Staging in an intercalation compound, with V₃, V₄, V₅, V₆, V₇ and μ

Each gallery of an infinite layered host is empty or full, n = 0 or 1, and full galleries must be at least 3 apart. The energy is the sum over i of w = V₃nᵢ₋₃nᵢ + V₄nᵢ₋₄nᵢ + V₅nᵢ₋₅nᵢ + V₆nᵢ₋₆nᵢ + V₇nᵢ₋₇nᵢ − μnᵢ. Bound the least energy per gallery, E₀, over all sequences, for (V₃, V₄, V₅, V₆, V₇, μ) = (2, 2, 2, 1, 2, 5), (3, 1, −1, 1, 1, 9) and (−2, −2, 1, −1, −2, 3).

A sequence is a walk v → v′ on 19 states, the last seven symbols, and w(x) is the cost of appending x, with × if that is forbidden. For any function u, u(v′) − u(v) telescopes, so E₀ ≥ min [w + u(v′) − u(v)] over all steps. Any cycle's mean cost is an upper bound, and the best u reaches the minimum mean cycle.

For (2, 2, 2, 1, 2, 5), no step is cheaper than appending 1 to 0000000, so E₀ ≥ −5. Howard's policy iteration chooses one step p from each state, at first the cheapest. It keeps the best cycle, reroutes the states that miss it, and solves u(v) = w − (cycle mean) + u(v′) along p. The next round takes the steps of least w + u(v′). The table gives each round's p, after rerouting, and its u.

v | w(0) | w(1) | p₁ | u₁ | p₂ | u₂ | p₃ | u₃
0000000 | 0 | −5 | 1 | −14/3 | 1 | −14/3 | 1 | −31/9
0000001 | 0 | × | 0 | −1/3 | 0 | −1/3 | 0 | 7/9
0000010 | 0 | × | 0 | −1 | 0 | −1 | 0 | 0
0000100 | 0 | −3 | 1 | −5/3 | 1 | −5/3 | 1 | −7/9
0001000 | 0 | −3 | 1 | −2/3 | 0 | −7/3 | 0 | −8/9
0001001 | 0 | × | 0 | 2/3 | 0 | 2/3 | 0 | 13/9
0010000 | 0 | −3 | 1 | −8/3 | 0 | −3 | 0 | −5/3
0010001 | 0 | × | 0 | 5/3 | 0 | −1/3 | 0 | 13/9
0010010 | 0 | × | 0 | 0 | 0 | 0 | 0 | 2/3
0100000 | 0 | −4 | 1 | −11/3 | 1 | −11/3 | 1 | −22/9
0100001 | 0 | × | 0 | −1/3 | 0 | −1/3 | 0 | 7/9
0100010 | 0 | × | 0 | 1 | 0 | −1 | 0 | 2/3
0100100 | 0 | −2 | 1 | −2/3 | 1 | −2/3 | 0 | −1/9
1000000 | 0 | −3 | 1 | −8/3 | 0 | −4 | 0 | −8/3
1000001 | 0 | × | 0 | −1/3 | 0 | −1/3 | 0 | 7/9
1000010 | 0 | × | 0 | −1 | 0 | −1 | 0 | 0
1000100 | 0 | −1 | 1 | 1/3 | 0 | −5/3 | 0 | −1/9
1001000 | 0 | −1 | 1 | 4/3 | 0 | −7/3 | 0 | −8/9
1001001 | 0 | × | 0 | 2/3 | 0 | 2/3 | 0 | 13/9

Gaps are relative to the full range of the energy per gallery, from the minimum to the maximum mean cycle, 7/9.
Round 1: repeating (010) gives E₀ ≤ −2/3. The worst step, 1001000 → 0010000, gives E₀ ≥ −8/3 − 4/3 = −4, a gap of 429%.
Round 2: repeating (010) gives E₀ ≤ −2/3. The worst step, 0100100 → 1001000, gives E₀ ≥ −7/3 + 2/3 = −5/3, a gap of 129%.
Round 3: repeating (010000010) gives E₀ ≤ −7/9. Take u = u₃. Then no excess Δ = w + u(v′) − u(v) + 7/9 is negative:

v | u | Δ(0) | Δ(1)
0000000 | −31/9 | 7/9 | 0
0000001 | 7/9 | 0 | ×
0000010 | 0 | 0 | ×
0000100 | −7/9 | 2/3 | 0
0001000 | −8/9 | 0 | 1/9
0001001 | 13/9 | 0 | ×
0010000 | −5/3 | 0 | 2/9
0010001 | 13/9 | 0 | ×
0010010 | 2/3 | 0 | ×
0100000 | −22/9 | 5/9 | 0
0100001 | 7/9 | 0 | ×
0100010 | 2/3 | 0 | ×
0100100 | −1/9 | 0 | 1/3
1000000 | −8/3 | 0 | 11/9
1000001 | 7/9 | 0 | ×
1000010 | 0 | 0 | ×
1000100 | −1/9 | 0 | 4/3
1001000 | −8/9 | 0 | 19/9
1001001 | 13/9 | 0 | ×

Δ vanishes along 0001001 → 0010010 → 0100100 → 1001000 → 0010000 → 0100000 → 1000001 → 0000010 → 0000100 → 0001001, which repeats (000001001), with spacings 6 and 3, so E₀ = (V₃ + V₆ − 2μ)/9 = −7/9. No other cycle ties. A cheapest fault, …(000001001) 00001001 (000001001)…, pays 2/9 on 0010000 → 0100001. Now vary μ alone. As E₀ is concave, certificates at the crossings and limits (not shown) prove the whole table.

a ground state | E₀ | range
(0) | 0 | μ ≤ 0
(00000001) | −μ/8 | 0 ≤ μ ≤ 16/5
(00000001001) | (2 − 2μ)/11 | 16/5 ≤ μ ≤ 15/4
(000001001) | (3 − 2μ)/9 | 15/4 ≤ μ ≤ 6
(001) | (3 − μ)/3 | μ ≥ 6

For (3, 1, −1, 1, 1, 9), no step is cheaper than appending 1 to 0010000, so E₀ ≥ −1 − 9 = −10.

v | w(0) | w(1) | p₁ | u₁ | p₂ | u₂
0000000 | 0 | −9 | 1 | −20/3 | 1 | −3
0000001 | 0 | × | 0 | 2/3 | 0 | 4
0000010 | 0 | × | 0 | −1 | 0 | 2
0000100 | 0 | −6 | 1 | −8/3 | 0 | 0
0001000 | 0 | −8 | 1 | −14/3 | 0 | −2
0001001 | 0 | × | 0 | 5/3 | 0 | 4
0010000 | 0 | −10 | 1 | −23/3 | 1 | −4
0010001 | 0 | × | 0 | 5/3 | 0 | 4
0010010 | 0 | × | 0 | 0 | 0 | 2
0100000 | 0 | −8 | 1 | −17/3 | 1 | −2
0100001 | 0 | × | 0 | 2/3 | 0 | 4
0100010 | 0 | × | 0 | 0 | 0 | 2
0100100 | 0 | −5 | 1 | −5/3 | 0 | 0
1000000 | 0 | −8 | 1 | −17/3 | 1 | −2
1000001 | 0 | × | 0 | 2/3 | 0 | 4
1000010 | 0 | × | 0 | −1 | 0 | 2
1000100 | 0 | −5 | 1 | −5/3 | 0 | 0
1001000 | 0 | −7 | 1 | −11/3 | 0 | −2
1001001 | 0 | × | 0 | 5/3 | 0 | 4

Gaps are relative to the full range, 2.
Round 1: repeating (010) gives E₀ ≤ −5/3. The worst step, 1001000 → 0010000, gives E₀ ≥ −23/3 + 11/3 = −4, a gap of 117%.
Round 2: repeating (00100) gives E₀ ≤ −2. Take u = u₂. Then no excess Δ = w + u(v′) − u(v) + 2 is negative:

v | u | Δ(0) | Δ(1)
0000000 | −3 | 2 | 0
0000001 | 4 | 0 | ×
0000010 | 2 | 0 | ×
0000100 | 0 | 0 | 0
0001000 | −2 | 0 | 0
0001001 | 4 | 0 | ×
0010000 | −4 | 4 | 0
0010001 | 4 | 0 | ×
0010010 | 2 | 0 | ×
0100000 | −2 | 2 | 0
0100001 | 4 | 0 | ×
0100010 | 2 | 0 | ×
0100100 | 0 | 0 | 1
1000000 | −2 | 1 | 0
1000001 | 4 | 0 | ×
1000010 | 2 | 0 | ×
1000100 | 0 | 0 | 1
1001000 | −2 | 0 | 1
1001001 | 4 | 0 | ×

Δ vanishes along 0010001 → 0100010 → 1000100 → 0001000 → 0010001, which repeats (0001), which is stage 4, so E₀ = (V₄ − μ)/4 = −2. Other cycles, such as (00001) and (00001001), have no excess either. In all, 14 steps on 12 states lie on such cycles. The largest eigenvalue of their adjacency matrix is the root 1.2012 of x¹² − x⁸ − x⁷ − x⁴ + 1, whose logarithm, 0.183, is the residual entropy per gallery. Now vary μ alone.

a ground state | E₀ | range
(0) | 0 | μ ≤ −1
(00001) | (−1 − μ)/5 | −1 ≤ μ ≤ 9
(0001) | (1 − μ)/4 | 9 ≤ μ ≤ 13
(001) | (4 − μ)/3 | μ ≥ 13

For (−2, −2, 1, −1, −2, 3), no step is cheaper than appending 1 to 1000100, so E₀ ≥ −2 − 2 − 3 = −7.

v | w(0) | w(1) | p₁ | u₁
0000000 | 0 | −3 | 1 | 2
0000001 | 0 | × | 0 | 3
0000010 | 0 | × | 0 | 1
0000100 | 0 | −5 | 1 | −1
0001000 | 0 | −5 | 1 | −2
0001001 | 0 | × | 0 | 2
0010000 | 0 | −2 | 1 | 3
0010001 | 0 | × | 0 | 1
0010010 | 0 | × | 0 | 0
0100000 | 0 | −4 | 1 | 1
0100001 | 0 | × | 0 | 3
0100010 | 0 | × | 0 | −1
0100100 | 0 | −6 | 1 | −2
1000000 | 0 | −5 | 1 | 0
1000001 | 0 | × | 0 | 3
1000010 | 0 | × | 0 | 1
1000100 | 0 | −7 | 1 | −3
1001000 | 0 | −7 | 1 | −4
1001001 | 0 | × | 0 | 2

Round 1: repeating (010) gives E₀ ≤ −2. Take u = u₁. Then no excess Δ = w + u(v′) − u(v) + 2 is negative:

v | u | Δ(0) | Δ(1)
0000000 | 2 | 2 | 0
0000001 | 3 | 0 | ×
0000010 | 1 | 0 | ×
0000100 | −1 | 1 | 0
0001000 | −2 | 7 | 0
0001001 | 2 | 0 | ×
0010000 | 3 | 0 | 0
0010001 | 1 | 0 | ×
0010010 | 0 | 0 | ×
0100000 | 1 | 1 | 0
0100001 | 3 | 0 | ×
0100010 | −1 | 0 | ×
0100100 | −2 | 0 | 0
1000000 | 0 | 4 | 0
1000001 | 3 | 0 | ×
1000010 | 1 | 0 | ×
1000100 | −3 | 3 | 0
1001000 | −4 | 9 | 0
1001001 | 2 | 0 | ×

Δ vanishes along 1001001 → 0010010 → 0100100 → 1001001, which repeats (001), which is stage 3, so E₀ = (V₃ + V₆ − μ)/3 = −2. Other cycles, such as (0001001), have no excess either. In all, 9 steps on 8 states lie on such cycles. The largest eigenvalue of their adjacency matrix is the root 1.1586 of x⁷ − x⁴ − 1, whose logarithm, 0.147, is the residual entropy per gallery. Now vary μ alone.

a ground state | E₀ | range
(0) | 0 | μ ≤ −4
(0001001) | (−8 − 2μ)/7 | −4 ≤ μ ≤ 3
(001) | (−3 − μ)/3 | μ ≥ 3